Anisotropic chiral Rabi model: bounds on ⟨σz⟩

A doublet (σz = ±1, σ₊ = σ₋† = |↑⟩⟨↓|) couples to untruncated oscillators a and b. In units of a's quantum,
H = a†a + b†b + 0.2(aσ₊ + a†σ₋) + (b†σ₊ + bσ₋).
Enclose ⟨σz⟩ in the lowest of the states that H connects to |0,0,↑⟩ (no quanta in a, none in b).

Bounds are rounded outwards (lower ones down, upper ones up), and pivots are rounded down. Widths come from the printed numbers.

bσ₋ annihilates |0,0,↑⟩, and a†σ₋ and b†σ₊ alternately generate |0,0,↑⟩, |1,0,↓⟩, |1,1,↑⟩, |2,1,↓⟩, |2,2,↑⟩, …. In this chain d(n) = ⟨n|H|n⟩ and β(n) = ⟨n−1|H|n⟩², counting sites from 0.
|j,j,↑⟩: d(2j) = j + j = 2j, β(2j) = j.
|j+1,j,↓⟩: d(2j+1) = (j+1) + j = 2j + 1, β(2j+1) = 0.04(j+1).
Thus d = 0, 1, 2, 3, 4, 5, 6, 7, … and β = 0, 0.04, 1, 0.08, 2, 0.12, 3, 0.16, ….

The lowest state is a trial state for H + εσz, whose lowest level therefore obeys E(ε) ≤ E(0) + ε⟨σz⟩. So E(0) is needed from above, and E(±ε) from below. The state ψ = (100, −35, 17, −2) has Σψ² = 11518 and Σdψ² = 1225 + 578 + 12 = 1815, and the links subtract 2(3500√0.04 + 595√1 + 34√0.08) ≥ 2609.2, so ⟨H⟩ ≤ (1815 − 2609.2)/11518 ≤ −0.0689. Its own value of σz, (10000 − 1225 + 289 − 4)/11518 ≈ 0.787, is no bound.

For ε = 0.05, d(2j) = 2j + 0.05 and d(2j+1) = 2j + 0.95. For any weight q > 0, a link can lower the energy by at most qψ(n)² + (β/q)ψ(n−1)², by a completed square. So H ≥ diag R, with R(n) = d(n) − q(n) − β(n+1)/q(n+1) and q(0) = 0. The weights q(2j) = 1.6j and q(2j+1) = j+1 give
R(2j) = 2j + 0.05 − 1.6j − 0.04 = 0.4j + 0.01,
R(2j+1) = 2j + 0.95 − (j+1) − 0.625 = j − 0.675.
Beyond site 3, R(n) ≥ R(4) = 0.81 ≥ x = −0.0313, so there the pivots of H − x, eliminated inwards by p(n) = d(n) − x − β(n+1)/p(n+1), are at least q(n). From q(4) = 3.2, rounding down:
p(3): 2.9813 − 2/3.2 → 2.3563
p(2): 2.0813 − 0.08/2.3563 → 2.0473
p(1): 0.9813 − 1/2.0473 → 0.4928
p(0): 0.0813 − 0.04/0.4928 → 0.0001
All are positive, so E(0.05) ≥ −0.0313.

For ε = −0.05, d(2j) = 2j − 0.05 and d(2j+1) = 2j + 1.05. The same q gives R(2j) = 0.4j − 0.09 and R(2j+1) = j − 0.575. Beyond site 3, R(n) ≥ R(4) = 0.71 ≥ x = −0.1101, and from q(4) = 3.2:
p(3): 3.1601 − 2/3.2 → 2.5351
p(2): 2.0601 − 0.08/2.5351 → 2.0285
p(1): 1.1601 − 1/2.0285 → 0.6671
p(0): 0.0601 − 0.04/0.6671 → 0.0001
So E(−0.05) ≥ −0.1101.

Hence ⟨σz⟩ ≥ (−0.0313 + 0.0689)/0.05 = 0.752 and ⟨σz⟩ ≤ (−0.0689 + 0.1101)/0.05 = 0.824. With more digits in the energies:
last site kept | ε | lower | upper | width/range of σz
1 | ±0.1 | 0.07 | 1.25 | 0.59
1 | ±0.01 | −4.14 | 5.51 | 4.8
1 | ±0.001 | −47.5 | 48.9 | 48
3 | ±0.1 | 0.71 | 0.84 | 0.065
3 | ±0.01 | 0.768 | 0.814 | 0.023
3 | ±0.001 | 0.62 | 0.96 | 0.17
6 | ±0.1 | 0.72 | 0.84 | 0.060
6 | ±0.01 | 0.785 | 0.797 | 0.0060
6 | ±0.001 | 0.7907 | 0.7919 | 6.0e-4

The curvature −E″(0) ≈ 1.1 adds about 1.1|ε| to the width at small ε, while errors in the energies are divided by |ε|. From the row with last site 6 and ε = ±0.001, 0.7907 ≤ ⟨σz⟩ ≤ 0.7919.